Raising a lower bound with T1 and T2 operators, a few at a time: two As–O π bonds of AsO⁺ at 1.70 Å

AsO⁺, with its nuclei 1.70 Å apart along z. We keep 4 electrons in 4 atom-centred combinations of RHF/def2-TZVP orbitals, and freeze the other 36. They are 1 = px(As), 2 = px(O), 3 = py(As), 4 = py(O).

Let a_p and b_p remove an up and a down electron from orbital p, and E_pq = a_p†a_q + b_p†b_q. Then H = Σ h_pq E_pq + ½ Σ (pq|rs) (E_pq E_rs − δ_qr E_ps) is defined by these rounded integrals, with h_pq = h_qp and (pq|rs) = (qp|rs) = (rs|pq). Any others are set to zero. That can drop small repulsion integrals, apart from their mean field, which we add to h. With that and the rounding, this H is only a model of the active space. Energies are in millihartree.
h11 = −1481, h22 = −2563, h33 = −1481, h44 = −2563, h12 = −77, h34 = −77
(11|11) = 398, (11|22) = 277, (11|33) = 353, (11|44) = 271, (22|22) = 779, (22|33) = 271, (22|44) = 702, (33|33) = 398, (33|44) = 277, (44|44) = 779
(12|12) = 5, (13|13) = 23, (24|24) = 38, (34|34) = 5
(11|12) = 4, (11|34) = 4, (22|12) = −9, (22|34) = −7, (33|12) = 4, (33|34) = 4, (44|12) = −7, (44|34) = −9
(12|34) = 4, (13|24) = 3

E₀ is the lowest energy of this finite-basis H for N↑ = 2 up and N↓ = 2 down electrons. Write u_p = a_p†a_p and d_p = b_p†b_p for the occupations. ⟨H⟩ is linear in the moments, the expectation values of normal-ordered products, which make up the reduced density matrices (RDMs). As H is real, we can take the state to be real, so that a product and its adjoint have the same moment. We also average every state over exchanging up and down, so that ⟨d1⟩ = ⟨u1⟩ and so on. Minimizing ⟨H⟩ over all values of the moments that meet a chosen set of necessary conditions is a semidefinite program, and gives a lower bound (the variational 2-RDM method, or bootstrap).

The N-representability conditions that we impose are:
- Sum rules: ⟨(N↑ − 2)X⟩ = ⟨(N↓ − 2)X⟩ = 0, where X is 1, a_p†a_q or b_p†b_q.
- The square O†O has ⟨O†O⟩ ≥ 0 for every real combination O of the operators in a chosen basis, so that their moment matrix ⟨A†B⟩ is positive semidefinite. It has a block for each way of changing N↑ and N↓, up to exchanging them: a†a (with b†b and 1), a†b, aa, ba, a†a†, a†b†, a and a†. Complete blocks give the P (pair), Q (hole pair) and G (particle–hole) conditions.

For a cubic operator O, the three-body terms cancel in the anticommutator {O†, O} = O†O + OO†, which we take as its square. So ⟨{O†, O}⟩ ≥ 0 is one more condition on the same moments (Erdahl). Cubic operators in the basis get blocks of their own, with entries ⟨{A†, B}⟩. The blocks are a†aa (with b†ba) and b†aa, which if complete give the T2 condition, and aaa and baa, which give T1. As in the T2′ condition, block a†aa can also take linear operators L′ and L″, through ⟨(O + L′)†(O + L′) + (O + L″)(O + L″)†⟩ ≥ 0. We still write this as ⟨{O†, O}⟩, counting L′ and L″ among O's terms and marking them, as in a1′ and a1″.

This H is small enough to diagonalize, so we do that first. To make a trial state, we take the main kets of the exact lowest state, and optimize and round their amplitudes. This trial state, which we don't normalize, gives an upper bound. In its kets, pq creates the singlet pair a_p†b_q† + a_q†b_p†, and pp creates a_p†b_p†.
ψ = 100|12 44⟩ + 100|22 34⟩ + 91|22 44⟩ + 45|12 34⟩ + 31|11 44⟩ + 31|22 33⟩ + 6|11 34⟩ + 6|12 33⟩ + 5|13 24⟩ − 3|11 22⟩ − 3|33 44⟩
Its energy is U ≈ −6389.470, and its correlation energy, counted from the determinant of its most occupied natural orbitals, is 77. The orbitals hold 0.51, 1.49, 0.51 and 1.49 electrons. By the gap we mean U minus the lower bound, and by a gain or loss a rise or fall of the lower bound. We also use E₀ to judge our progress and decide when to stop.

We start with every linear and quadratic operator in the basis. The bound is then −6392.381.

At each step we look for single operators or small groups that would rule out the current minimizer, and shortlist them, mainly by cheap estimates that use ψ. We try each candidate by solving again, and keep the one that raises the bound most per operator. Those that we show or work through are picked afterwards: the winner, and a sample that favours large gains and violations. Choices are made before rounding, and ties or very near ties are broken arbitrarily. Gains, losses and computed bounds follow from the rounded gaps, so a very small gain or loss shows as zero. Moments, matrix entries, weights and other diagnostics are each rounded from unrounded values, so they can disagree in the last digits, or show as zero when small. Numbers are computed in floating point unless they are called proved. Proved bounds are rounded outwards, and the windows between them come from the printed numbers, as do percentages. By the minimizer we mean the optimal moments, taken near their analytic centre if they aren't unique.

The dual solution is a certificate: it writes ⟨H⟩ as the bound plus nonnegative terms, such as weighted squares. A term's slack is its value in ψ, so the slacks add up to the gap and show where the bound, or ψ, falls short. In a tight certificate, an operator's square can therefore have a large weight only if the operator nearly annihilates ψ. A certificate's split into squares isn't unique, so squares that we quote in different places can come from different splits.

Step 1. The gap is 2.911. We try 28 candidates, and show 4.
Slack in each block or other part of the certificate, leaving out any that rounds to zero: a†a 2.70, a†b 0.12, ba 0.03, a†b† 0.06.
Terms with most slack, taking at most one from each block: the square of u2 + u4 + d2 − 2.68 + … with weight 227 has 2.5.
Gains from some candidates: b1†a3a2 and b4†a2a1 → 0.001; b2†a2a1 and b2†a4a3 → 0.013; b2a2a1 → 0.000; b4a2a1 and b4a4a3 → 0.013.
A larger group can help where its members can't. So when progress is slow, we may also add many of a block's operators at once, and repeatedly drop those that the certificate needs least. Of the groups along the way that are small enough for one step (never over 14) and keep over 15% of the gain that the pruning starts with, we take the one that gains most per operator. Blocks that are hardly violated or lack fewer than four operators are left out. A dash means that the operators added gain too little to be worth pruning, or that pruning left no such group. In block a†aa the pruning starts from only 64 of the missing operators.
block | lowest eigenvalue if complete | missing operators | gain from all | group left by pruning | its gain | per operator
a†aa | −0.0059 | 96 | 2.437 | u1a4, a2†a4a1, u2a3, b1†b3a1, d1a3, d1a4, d3a3, d3a4, b3†b4a4, b4†b1a2, b4†b3a3, a3′, a4″ | 0.567 | 0.044
b†aa | −0.0013 | 24 | 0.192 | b1†a3a2, b1†a4a2, b2†a3a1, b2†a4a1, b2†a3a2, b2†a4a2, b3†a2a1, b4†a2a1 | 0.142 | 0.018
baa | −0.0013 | 24 | 0.192 | b1a2a1, b2a2a1, b3a3a1, b4a3a1, b4a4a1, b3a3a2, b4a3a2, b4a4a2 | 0.142 | 0.018
We keep u1a4, a2†a4a1, u2a3, b1†b3a1, d1a3, d1a4, d3a3, d3a4, b3†b4a4, b4†b1a2, b4†b3a3, a3′ and a4″.

If a square averages to −v at the minimizer, forcing it up to zero should raise the bound by about kv²/2, where k is its stiffness. A new operator often gains more than that, since it allows other squares too. One extra solve gives the stiffness of every square: 1/k = gᵀ(∇²Φ)⁻¹g, where g is the gradient of that average with respect to the independent moments, and Φ = −μ Σ log det is the interior-point solver's barrier, summed over the blocks and scalar inequalities, at the central path's point with μ = gap/200.

Step 2. The gap is 2.344. We try 42 candidates, and show 7.
The minimizer has ⟨u4⟩ = 0.738 (0.745 in ψ) and ⟨u1d4⟩ = 0.231 (0.226 in ψ). For A = b4†a2a1,
⟨{A†, A}⟩ = ⟨u4⟩ + ⟨u1u2⟩ − ⟨u1d4⟩ − ⟨u2d4⟩ = −0.00023
So O = A has ⟨{O†, O}⟩ = −0.00023, against 0.00031 in ψ.
Adding b4†a2a1 would give the enlarged matrix the lowest eigenvalue −0.00023, whose eigenvector's square has stiffness 120000, which suggests a gain of 0.003. It gains 0.005.
Other candidates:
add | lowest eigenvector of the enlarged matrix | eigenvalue −v | eigenvector's square in ψ | k | kv²/2 | gain
a1†a4a2 | 0.5 u2a3 + 0.5 a4″ − 0.4 d3a3 + 0.03 a1†a4a2 + … | −0.00010 | 0.00047 | 2000000 | 0.010 | 0.027
u4a3 | 0.6 a4″ − 0.4 d3a3 − 0.3 d1a3 + 0.3 u4a3 + … | −0.00048 | 0.0012 | 370000 | 0.043 | 0.122
b2†b3a1 | 0.5 u2a3 + 0.5 a4″ − 0.4 d3a3 + 0.08 b2†b3a1 + … | −0.00063 | 0.00085 | 210000 | 0.042 | 0.092
d4a4 | 0.6 a3′ − 0.5 d4a4 + 0.3 d3a3 + 0.3 a4″ + … | −0.00058 | 0.0013 | 100000 | 0.017 | 0.017
a3″ | 0.6 a4″ − 0.4 d3a3 + 0.3 a3″ − 0.3 d1a3 + … | −0.00026 | 0.0012 | 230000 | 0.008 | 0.025
b4a4a3 | b4a4a3 | −0.00023 | 0.00031 | 120000 | 0.003 | 0.005
We keep u4a3, which takes two electrons from py(As) and py(O) and puts one into py(O). The new certificate has u4a3 in the square of a4″ − 0.77 d3a3 + 0.7 u2a3 + 0.35 u4a3 + …, with weight 133, and its cross terms with u4a3 supply −94 of the coefficient −308 of ⟨a3†a4⟩ in ⟨H⟩.

Step 3. The gap is 2.222. We try 42 candidates, and show 6.
The minimizer has ⟨u1d4⟩ = 0.233 (0.226 in ψ) and ⟨u4⟩ = 0.739 (0.745 in ψ). For A = b4†a2a1 and B = b4†a4a3,
⟨{A†, A}⟩ = ⟨u4⟩ + ⟨u1u2⟩ − ⟨u1d4⟩ − ⟨u2d4⟩ = −0.00035
⟨{A†, B}⟩ = ⟨a1†a2†a4a3⟩ = −0.0012, ⟨{B†, B}⟩ = ⟨u4⟩ + ⟨u3u4⟩ − ⟨u3d4⟩ − ⟨u4d4⟩ = 0.004
So O = A + 0.2B has ⟨{O†, O}⟩ = −0.00067, against 0.00014 in ψ.
Adding b4†a2a1 and b4†a4a3 would give eigenvalue −0.00063 and stiffness 140000, so we expect 0.028. They gain 0.019, and separately they gain 0.004 and 0.000.
Other candidates:
add | eigenvector | −v | in ψ | k | kv²/2 | gain
a2†a3a1 | 0.6 a4″ − 0.5 d3a3 + 0.4 u2a3 + 0.04 a2†a3a1 + … | −0.00022 | 0.0012 | 810000 | 0.020 | 0.043
u3a4 | 0.5 d3a3 − 0.4 u3a4 − 0.4 u2a3 + 0.3 d1a3 + … | −0.00081 | 0.0013 | 360000 | 0.12 | 0.118
b2†b3a1 | 0.6 a4″ − 0.4 d3a3 + 0.4 u2a3 + 0.09 b2†b3a1 + … | −0.00071 | 0.0012 | 170000 | 0.043 | 0.089
b3†b4a3 | 0.5 d3a4 − 0.4 d3a3 + 0.4 u2a3 − 0.3 b3†b4a3 + … | −0.00029 | 0.00094 | 310000 | 0.013 | 0.049
b4a2a1, b4a4a3 | b4a4a3 + 0.2 b4a2a1 | −0.00063 | 0.00011 | 140000 | 0.028 | 0.019
We keep u3a4, which takes two electrons from py(As) and py(O) and puts one into py(As).

Step 4. The gap is 2.104. We try 37 candidates, and show 10.
Slack by part: a†a 1.53, a†b 0.05, ba 0.04, a†b† 0.05, a†aa 0.43.
Terms with most slack: the square of u4 + d4 + 0.96 u2 − 2.83 + … with weight 186 has 1.4; the square of d3a3 − 0.99 u2a3 − 0.9 a4″ + 0.75 d1a3 + … with weight 93 has 0.43.
The off-diagonal moments that lower the minimizer's energy most, relative to ψ, are ⟨a2†b4†b2a4⟩ = −0.011 (−0.007 in ψ; coefficient 76 in ⟨H⟩, counting every term with this moment), ⟨a1†b3†b1a3⟩ = −0.010 (−0.007 in ψ; coefficient 46 in ⟨H⟩), ⟨a2†b2†b4a4⟩ = −0.0052 (−0.0032 in ψ; coefficient 76 in ⟨H⟩) and ⟨a1†a3†a4a2⟩ = 0.083 (0.092 in ψ; coefficient 16 in ⟨H⟩).
The minimizer has ⟨u1d4⟩ = 0.233 (0.226 in ψ) and ⟨u4⟩ = 0.740 (0.745 in ψ). For A = b4†a2a1 and B = b4†a4a3,
⟨{A†, A}⟩ = ⟨u4⟩ + ⟨u1u2⟩ − ⟨u1d4⟩ − ⟨u2d4⟩ = −0.0005
⟨{A†, B}⟩ = ⟨a1†a2†a4a3⟩ = −0.0011, ⟨{B†, B}⟩ = ⟨u4⟩ + ⟨u3u4⟩ − ⟨u3d4⟩ − ⟨u4d4⟩ = 0.003
So O = A + 0.3B has ⟨{O†, O}⟩ = −0.00089, against 0.000078 in ψ.
Adding b4†a2a1 and b4†a4a3 would give eigenvalue −0.00083 and stiffness 160000, so we expect 0.055. They gain 0.064, and separately they gain 0.020 and 0.000.
Other candidates:
add | eigenvector | −v | in ψ | k | kv²/2 | gain
a1†a3a2 | 0.4 u1a4 − 0.4 d3a3 + 0.4 u2a3 + 0.3 a1†a3a2 + … | −0.00074 | 0.0010 | 170000 | 0.047 | 0.109
a1†a4a2 | 0.5 d3a3 − 0.4 u2a3 − 0.4 a4″ − 0.06 a1†a4a2 + … | −0.00053 | 0.0012 | 400000 | 0.056 | 0.122
a3†a2a1 | 0.5 u3a4 − 0.5 a3†a2a1 + 0.4 u2a3 − 0.3 d3a3 + … | −0.00021 | 0.00059 | 380000 | 0.008 | 0.035
b1†b2a3 | 0.5 u2a3 − 0.4 d3a3 + 0.4 a4″ − 0.1 b1†b2a3 + … | −0.00015 | 0.00090 | 640000 | 0.007 | 0.019
b1†b2a4 | 0.5 d3a3 − 0.4 a4″ − 0.4 u2a3 + 0.05 b1†b2a4 + … | −0.00025 | 0.00087 | 800000 | 0.025 | 0.056
b2†b3a1 | 0.5 a4″ − 0.5 d3a3 + 0.4 u2a3 + 0.09 b2†b3a1 + … | −0.00066 | 0.0012 | 220000 | 0.048 | 0.106
b3†b2a1 | 0.5 u2a3 − 0.5 d3a3 − 0.3 d1a3 − 0.025 b3†b2a1 + … | −0.00013 | 0.0010 | 1300000 | 0.011 | 0.028
b4†b2a2 | 0.5 u2a3 − 0.5 d3a3 − 0.3 d1a3 + 0.03 b4†b2a2 + … | −0.00012 | 0.0010 | 1500000 | 0.011 | 0.025
b4a2a1, b4a4a3 | b4a4a3 + 0.3 b4a2a1 | −0.00083 | 0.000065 | 160000 | 0.055 | 0.064
We keep a1†a4a2, which takes two electrons from px(O) and py(O) and puts one into px(As).

Step 5. The gap is 1.982. We try 37 candidates, and show 6.
The minimizer has ⟨u1d4⟩ = 0.234 (0.226 in ψ) and ⟨u4⟩ = 0.741 (0.745 in ψ). For A = b4†a2a1 and B = b4†a4a3,
⟨{A†, A}⟩ = ⟨u4⟩ + ⟨u1u2⟩ − ⟨u1d4⟩ − ⟨u2d4⟩ = −0.0005
⟨{A†, B}⟩ = ⟨a1†a2†a4a3⟩ = −0.0012, ⟨{B†, B}⟩ = ⟨u4⟩ + ⟨u3u4⟩ − ⟨u3d4⟩ − ⟨u4d4⟩ = 0.003
So O = A + 0.3B has ⟨{O†, O}⟩ = −0.0010, against 0.00008 in ψ.
Adding b4†a2a1 and b4†a4a3 would give eigenvalue −0.00086 and stiffness 170000, so we expect 0.063. They gain 0.089, and separately they gain 0.031 and 0.000.
Other candidates:
add | eigenvector | −v | in ψ | k | kv²/2 | gain
a1†a3a2 | 0.5 u1a4 − 0.4 d3a3 + 0.4 u2a3 + 0.3 a1†a3a2 + … | −0.00084 | 0.00093 | 170000 | 0.060 | 0.153
a3†a2a1 | 0.5 u3a4 − 0.5 a3†a2a1 − 0.3 d3a3 + 0.3 u2a3 + … | −0.00028 | 0.00055 | 400000 | 0.016 | 0.055
b4†b1a1 | 0.5 d3a3 − 0.4 u2a3 − 0.4 a4″ − 0.06 b4†b1a1 + … | −0.00027 | 0.0010 | 460000 | 0.017 | 0.040
b4†b2a1 | 0.7 b4†b2a1 − 0.6 b4†b1a2 + 0.3 u4a3 − 0.2 d3a3 + … | −0.00059 | 0.00059 | 100000 | 0.017 | 0.050
b4a2a1, b4a4a3 | b4a4a3 + 0.3 b4a2a1 | −0.00086 | 0.000067 | 170000 | 0.063 | 0.089
We keep a1†a3a2, which takes two electrons from px(O) and py(As) and puts one into px(As).

Step 6. The gap is 1.829. We try 37 candidates, and show 10.
The minimizer has ⟨u4⟩ = 0.738 (0.745 in ψ) and ⟨u1d4⟩ = 0.2297 (0.2263 in ψ). For A = b4†a2a1 and B = b4†a4a3,
⟨{A†, A}⟩ = ⟨u4⟩ + ⟨u1u2⟩ − ⟨u1d4⟩ − ⟨u2d4⟩ = −0.0005
⟨{A†, B}⟩ = ⟨a1†a2†a4a3⟩ = −0.0014, ⟨{B†, B}⟩ = ⟨u4⟩ + ⟨u3u4⟩ − ⟨u3d4⟩ − ⟨u4d4⟩ = 0.003
So O = A + 0.3B has ⟨{O†, O}⟩ = −0.0011, against 0.00008 in ψ.
Adding b4†a2a1 and b4†a4a3 would give eigenvalue −0.0010 and stiffness 120000, so we expect 0.060. They gain 0.044, and separately they gain 0.007 and 0.000.
Other candidates:
add | eigenvector | −v | in ψ | k | kv²/2 | gain
u1a3 | 0.4 d3a3 − 0.4 u2a3 + 0.4 d1a3 + 0.2 u1a3 + … | −0.00022 | 0.00073 | 510000 | 0.012 | 0.025
u2a4 | 0.4 d3a4 + 0.4 a4″ + 0.4 u2a3 − 0.3 u2a4 + … | −0.00026 | 0.00059 | 500000 | 0.017 | 0.024
b1†b2a4 | 0.5 d3a3 − 0.4 u2a3 − 0.4 a4″ + 0.07 b1†b2a4 + … | −0.00026 | 0.0010 | 300000 | 0.010 | 0.024
b2†b3a1 | 0.5 d3a3 − 0.4 u2a3 − 0.4 a4″ − 0.09 b2†b3a1 + … | −0.00068 | 0.0010 | 170000 | 0.039 | 0.109
d2a3 | 0.5 d1a3 − 0.4 u4a3 + 0.4 d3a3 + 0.3 d2a3 + … | −0.00032 | 0.00059 | 520000 | 0.027 | 0.012
b4†b2a2 | 0.5 u2a3 − 0.4 d3a3 − 0.3 d1a3 + 0.04 b4†b2a2 + … | −0.00026 | 0.00078 | 700000 | 0.024 | 0.051
d4a4 | 0.4 u1a4 + 0.4 a4″ − 0.4 d4a4 + 0.4 u2a3 + … | −0.00055 | 0.00071 | 190000 | 0.029 | 0.031
b4†a2a1 | b4†a2a1 | −0.00052 | 0.00031 | 91000 | 0.012 | 0.007
b4a2a1, b4a4a3 | b4a4a3 + 0.3 b4a2a1 | −0.0010 | 0.00006 | 120000 | 0.060 | 0.044
We keep b2†b3a1, which takes two electrons from px(As) and py(As) and puts one into px(O).

Step 7. The gap is 1.720. We try 35 candidates, and show 9.
The minimizer has ⟨u4d4⟩ = 0.493 (0.507 in ψ) and ⟨u3⟩ = 0.261 (0.255 in ψ). For A = b4a4a3,
⟨{A†, A}⟩ = 1 − ⟨u3⟩ − 2⟨u4⟩ + ⟨u3u4⟩ + ⟨u3d4⟩ + ⟨u4d4⟩ = −0.00050
So O = A has ⟨{O†, O}⟩ = −0.00050, against 0.00031 in ψ.
Adding b4a4a3 would give eigenvalue −0.00050 and stiffness 80000, so we expect 0.010. It gains 0.006.
Other candidates:
add | eigenvector | −v | in ψ | k | kv²/2 | gain
a3†a2a1 | 0.5 u3a4 − 0.5 a3†a2a1 + 0.4 u2a3 − 0.3 d3a3 + … | −0.00036 | 0.00047 | 320000 | 0.021 | 0.086
b3†b2a1 | 0.5 u2a3 − 0.4 d3a3 + 0.4 u3a4 − 0.04 b3†b2a1 + … | −0.00034 | 0.00076 | 560000 | 0.032 | 0.067
b3†b2a2 | 0.5 u3a4 + 0.5 u2a3 − 0.4 d3a3 − 0.04 b3†b2a2 + … | −0.00035 | 0.00077 | 150000 | 0.009 | 0.027
b4†b2a2 | 0.5 u2a3 − 0.4 d3a3 + 0.4 u3a4 + 0.04 b4†b2a2 + … | −0.00027 | 0.00073 | 660000 | 0.024 | 0.055
d4a4 | 0.5 u1a4 − 0.4 d4a4 + 0.4 a4″ + 0.3 u2a3 + … | −0.00053 | 0.00066 | 200000 | 0.028 | 0.027
a3″ | 0.5 u2a3 − 0.4 d3a3 + 0.4 u4a3 − 0.3 a3″ + … | −0.00023 | 0.00046 | 1200000 | 0.032 | 0.037
b2†a3a1, b2†a4a2, b4†a2a1 | b4†a2a1 + 0.05 b2†a3a1 − 0.04 b2†a4a2 | −0.0013 | 0.00023 | 88000 | 0.074 | 0.059
b2a3a1, b2a4a2, b4a4a3 | b4a4a3 − 0.05 b2a4a2 + 0.04 b2a3a1 | −0.0013 | 0.00023 | 88000 | 0.074 | 0.059
We keep a3†a2a1, which takes two electrons from px(As) and px(O) and puts one into py(As).

Step 8. The gap is 1.634. We try 33 candidates, and show 7.
The minimizer has ⟨u4d4⟩ = 0.493 (0.507 in ψ) and ⟨u3⟩ = 0.261 (0.255 in ψ). For A = b4a4a3,
⟨{A†, A}⟩ = 1 − ⟨u3⟩ − 2⟨u4⟩ + ⟨u3u4⟩ + ⟨u3d4⟩ + ⟨u4d4⟩ = −0.0010
So O = A has ⟨{O†, O}⟩ = −0.0010, against 0.00031 in ψ.
Adding b4a4a3 would give eigenvalue −0.0010 and stiffness 69000, so we expect 0.035. It gains 0.026.
Other candidates:
add | eigenvector | −v | in ψ | k | kv²/2 | gain
u1a3 | 0.4 d3a3 + 0.3 d1a3 − 0.3 a2†a4a1 + 0.3 u1a3 + … | −0.00052 | 0.00066 | 260000 | 0.035 | 0.070
b2†b3a2 | 0.5 u2a3 + 0.4 b2†b3a2 + 0.3 b1†b3a1 − 0.3 d3a3 + … | −0.00017 | 0.00044 | 60000 | 0.001 | 0.002
b2†b1a4 | 0.6 d1a3 + 0.4 d3a3 − 0.4 a4″ + 0.3 b2†b1a4 + … | −0.00060 | 0.00059 | 170000 | 0.031 | 0.073
d4a3 | 0.5 d3a3 − 0.5 u2a3 − 0.3 a2†a4a1 + 0.2 d4a3 + … | −0.00012 | 0.00035 | 570000 | 0.004 | 0.007
d4a4 | 0.5 a4″ + 0.4 u1a4 − 0.4 d4a4 + 0.3 u2a3 + … | −0.0010 | 0.00074 | 150000 | 0.075 | 0.058
b4†a2a1 | b4†a2a1 | −0.0010 | 0.00031 | 69000 | 0.035 | 0.026
We keep b2†b1a4, which takes two electrons from px(As) and py(O) and puts one into px(O).

Step 9. The gap is 1.561. We try 34 candidates, and show 8.
Slack by part: a†a 1.07, a†b 0.02, ba 0.03, a†b† 0.04, a†aa 0.40.
Terms with most slack: the square of u4 + d4 + 0.87 u2 − 2.76 + … with weight 175 has 1.00; the square of d3a3 − u2a3 + 0.93 d1a3 − 0.9 u3a4 + … with weight 119 has 0.40.
(a) The minimizer has ⟨u4⟩ = 0.737 (0.745 in ψ). For A = b4†b2a1, B = b4†b1a2 and C = a3†a2a1,
⟨{A†, A}⟩ = ⟨u4⟩ + ⟨u1d2⟩ − ⟨u1d4⟩ − ⟨u2u4⟩ = 0.2286
⟨{A†, B}⟩ = ⟨a1†b2†b1a2⟩ = 0.23814, ⟨{B†, B}⟩ = ⟨u4⟩ − ⟨u1u4⟩ + ⟨u1d2⟩ − ⟨u2d4⟩ = 0.2489
⟨{A†, C}⟩ = ⟨a2†b3†b2a4⟩ = 0.00933, ⟨{B†, C}⟩ = −⟨a1†b3†b1a4⟩ = 0.00774, ⟨{C†, C}⟩ = ⟨u3⟩ + ⟨u1u2⟩ − ⟨u1u3⟩ − ⟨u2u3⟩ = 0.0024
So O = A − 0.93B − 0.8C has ⟨{O†, O}⟩ = −0.00094, against 0.0014 in ψ.
Adding b4†b2a1 would give eigenvalue −0.0011 and stiffness 62000, so we expect 0.038. It gains 0.087.
(b) The minimizer has ⟨u4⟩ = 0.737 (0.745 in ψ) and ⟨u1d4⟩ = 0.2288 (0.2263 in ψ). For A = b4†a2a1,
⟨{A†, A}⟩ = ⟨u4⟩ + ⟨u1u2⟩ − ⟨u1d4⟩ − ⟨u2d4⟩ = −0.0012
So O = A has ⟨{O†, O}⟩ = −0.0012, against 0.00031 in ψ.
Adding b4†a2a1 would give eigenvalue −0.0012 and stiffness 71000, so we expect 0.051. It gains 0.036.
Gains from other candidates: u1a3 → 0.054; b1†b2a3 → 0.041; b1†b2a4 → 0.079; a4′ → 0.017; a3″ → 0.054; b4a4a3 → 0.036.
We keep b4†b2a1, which takes two electrons from px(As) and px(O) and puts one into py(O). To see why b4†b2a1 and b4†b1a2 go together, note that (b4†b2a1)†|12 44⟩ = (b4†b1a2)†|12 44⟩. So this ket of ψ is annihilated by the adjoint of b4†b2a1 − b4†b1a2. Its square averages to 0.0015 in ψ, against 0.23 for b4†b2a1 alone. The new certificate has b4†b2a1 in the square of d1a3 + 0.92 d3a3 − 0.77 u3a4 − 0.71 b4†b2a1 + 0.63 b4†b1a2 + …, with weight 51.

Step 10. The gap is 1.474. We try 37 candidates, and show 9.
The minimizer has ⟨u4d4⟩ = 0.491 (0.507 in ψ) and ⟨u3⟩ = 0.262 (0.255 in ψ). For A = b4a4a3,
⟨{A†, A}⟩ = 1 − ⟨u3⟩ − 2⟨u4⟩ + ⟨u3u4⟩ + ⟨u3d4⟩ + ⟨u4d4⟩ = −0.0008
So O = A has ⟨{O†, O}⟩ = −0.00080, against 0.00031 in ψ.
Adding b4a4a3 would give eigenvalue −0.00084 and stiffness 59000, so we expect 0.021. It gains 0.018.
Other candidates:
add | eigenvector | −v | in ψ | k | kv²/2 | gain
u1a3 | 0.4 d3a3 − 0.3 u4a3 + 0.3 d1a3 + 0.3 u1a3 + … | −0.00068 | 0.00065 | 200000 | 0.046 | 0.071
b2†b1a3, d4a4 | 0.5 a4″ − 0.4 d4a4 + 0.3 a3′ + 0.3 u3a4 + … | −0.0015 | 0.0012 | 48000 | 0.054 | 0.078
b2†b1a3, d4a4, a4′ | 0.4 a3′ + 0.4 a4″ − 0.3 d4a4 + 0.3 u1a4 + … | −0.0017 | 0.0015 | 39000 | 0.056 | 0.079
d4a3 | 0.5 u2a3 − 0.5 d3a3 + 0.3 a2†a4a1 − 0.2 d4a3 + … | −0.00029 | 0.00025 | 210000 | 0.009 | 0.021
a4′ | 0.5 u1a4 + 0.4 d3a4 − 0.4 a4′ + 0.3 a1†a3a2 + … | −0.00044 | 0.00058 | 150000 | 0.015 | 0.029
a3″ | 0.4 u4a3 + 0.4 u2a3 − 0.4 a3″ − 0.3 d3a3 + … | −0.00039 | 0.00034 | 900000 | 0.068 | 0.071
b1†a4a1, b2†a3a1, b4†a2a1 | b4†a2a1 + 0.04 b2†a3a1 + 0.03 b1†a4a1 | −0.0013 | 0.00011 | 70000 | 0.059 | 0.051
b4†a2a1 | b4†a2a1 | −0.00084 | 0.00031 | 59000 | 0.021 | 0.018
We keep u1a3, which takes two electrons from px(As) and py(As) and puts one into px(As).

Step 11. The gap is 1.403. We try 33 candidates, and show 9.
The minimizer has ⟨u4⟩ = 0.737 (0.745 in ψ). For A = b4†a2a1,
⟨{A†, A}⟩ = ⟨u4⟩ + ⟨u1u2⟩ − ⟨u1d4⟩ − ⟨u2d4⟩ = −0.00020
So O = A has ⟨{O†, O}⟩ = −0.00020, against 0.00031 in ψ.
Adding b4†a2a1 would give eigenvalue −0.00020 and stiffness 88000, so we expect 0.002. It gains 0.002.
Other candidates:
add | eigenvector | −v | in ψ | k | kv²/2 | gain
b1†b4a2 | 0.6 a4″ − 0.5 u3a4 + 0.4 a3†a2a1 + 0.03 b1†b4a2 + … | −0.00012 | 0.00010 | 120000 | 0.001 | 0.006
b1†b2a4 | 0.5 d1a3 + 0.5 d3a3 − 0.4 a4″ + 0.1 b1†b2a4 + … | −0.00055 | 0.0010 | 120000 | 0.018 | 0.052
b2†b4a1 | 0.4 b2†b4a1 + 0.3 b1†b3a1 − 0.3 u1a3 + 0.3 u4a3 + … | −0.00072 | 0.00023 | 96000 | 0.025 | 0.047
b3†b1a1 | 0.6 b4†b2a1 − 0.4 b4†b1a2 − 0.3 a4″ + 0.2 b3†b1a1 + … | −0.00020 | 0.00034 | 90000 | 0.002 | 0.006
b3†b2a1 | 0.5 b4†b2a1 − 0.5 b4†b1a2 + 0.3 a4″ − 0.04 b3†b2a1 + … | −0.00029 | 0.00034 | 130000 | 0.005 | 0.034
b3†b2a2 | 0.4 d3a3 − 0.4 b4†b2a1 + 0.4 b4†b1a2 + 0.05 b3†b2a2 + … | −0.00048 | 0.00066 | 90000 | 0.010 | 0.032
b4†a2a1, b4†a4a3 | b4†a2a1 + 0.3 b4†a4a3 | −0.00042 | 0.000060 | 120000 | 0.011 | 0.015
b4a4a3 | b4a4a3 | −0.00020 | 0.00031 | 88000 | 0.002 | 0.002
We keep b1†b2a4, which takes two electrons from px(O) and py(O) and puts one into px(As).

In tables, O combines the new operators, and perhaps some already in the basis, so that its square has a negative average at the minimizer.

Steps 12 to 21, showing only what we keep:
step | gap | add | O | ⟨{O†, O}⟩ | in ψ | gain
12 | 1.351 | b2†b4a1 | (no short one found with round coefficients and a sizeable violation) | – | – | 0.062
13 | 1.289 | a2†a3a1 | (no short one found with round coefficients and a sizeable violation) | – | – | 0.045
14 | 1.244 | b1†b2a3 | (no short one found with round coefficients and a sizeable violation) | – | – | 0.030
15 | 1.214 | b2†b1a3 | (no short one found with round coefficients and a sizeable violation) | – | – | 0.030
16 | 1.184 | b3†b4a3 | (no short one found with round coefficients and a sizeable violation) | – | – | 0.034
17 | 1.150 | b4†b1a1 | (no short one found with round coefficients and a sizeable violation) | – | – | 0.029
18 | 1.121 | d4a4 | (no short one found with round coefficients and a sizeable violation) | – | – | 0.031
19 | 1.090 | u2a4 | (no short one found with round coefficients and a sizeable violation) | – | – | 0.013
20 | 1.077 | b3†b1a1 | b4†b2a1 − 0.68 b4†b1a2 + 0.3 b3†b1a1 + 0.15 u1a3 − 0.14 a2†a4a1 − 0.14 a3′ | −0.00013 | 0.00031 | 0.019
21 | 1.058 | a4†a2a1 | a4†a2a1 + b4†b2a1 − 0.6 b4†b1a2 + 0.4 b3†b1a1 | −0.0019 | 0.0015 | 0.037

At steps 8, 15 and 19 we also tried adding many operators at once and pruning them, but got no better small group. With 33 operators added, the bound is −6390.491 and the gap is 1.021. We stop here, after trying one more step and undoing it, because its best candidate, u1a2, u3a1, u3a2, d1a2, b1†b2a2, b1†b3a2, b2†b1a1, d2a1, b2†b1a2, d3a1, d3a2, b3†b4a2, b3†b2a4 and a1′, found by adding many operators at once and pruning them, would gain 0.089, which is only 0.0064 per operator.

To judge what completing one block would gain, we can add up kv²/2 over the negative eigenvectors that it would have at the last minimizer:
block | lowest eigenvalue | Σ kv²/2 | gain
a†aa | −0.0030 | 0.90 | 0.547
b†aa | −0.00055 | 0.010 | 0.029
aaa | 0 | 0 | 0.000
baa | −0.00055 | 0.010 | 0.029
Completing every cubic block would leave a gap of 0.474.

The sum-of-squares certificate for the conditions that we chose, rounded to rational numbers and verified in exact arithmetic, proves E₀ ≥ −6390.491. These are some of its main squares:
weight | operator | slack
114 | u2 + 0.96 d2 + 0.75 u4 − 2.36 + … | 0.74
20 | b2†b1 − 0.67 a2†a1 − 0.67 d2 + 0.81 + … | 0.02
166 | d3a3 + 0.97 d1a3 − 0.54 u4a3 − 0.53 u3a4 + … | 0.21
47 | b4†b2a1 + 0.57 a4†a2a1 − 0.57 b4†b1a2 + 0.43 a4″ + … | 0.01
20 | a4″ + 0.81 u1a3 + 0.67 d3a4 − 0.66 u2a4 + … | 0.01
12 | a4†a2a1 − 0.53 a3†a2a1 + 0.53 d3a4 − 0.51 u2a4 + … | 0.001

With the trial state, we have proved −6390.491 ≤ E₀ ≤ −6389.469, a window of 1.022, or 1.3% of ψ's correlation energy. Our earlier diagonalization gave E₀ ≈ −6389.476, so the lower bound is off by 1.015 and the upper by 0.007.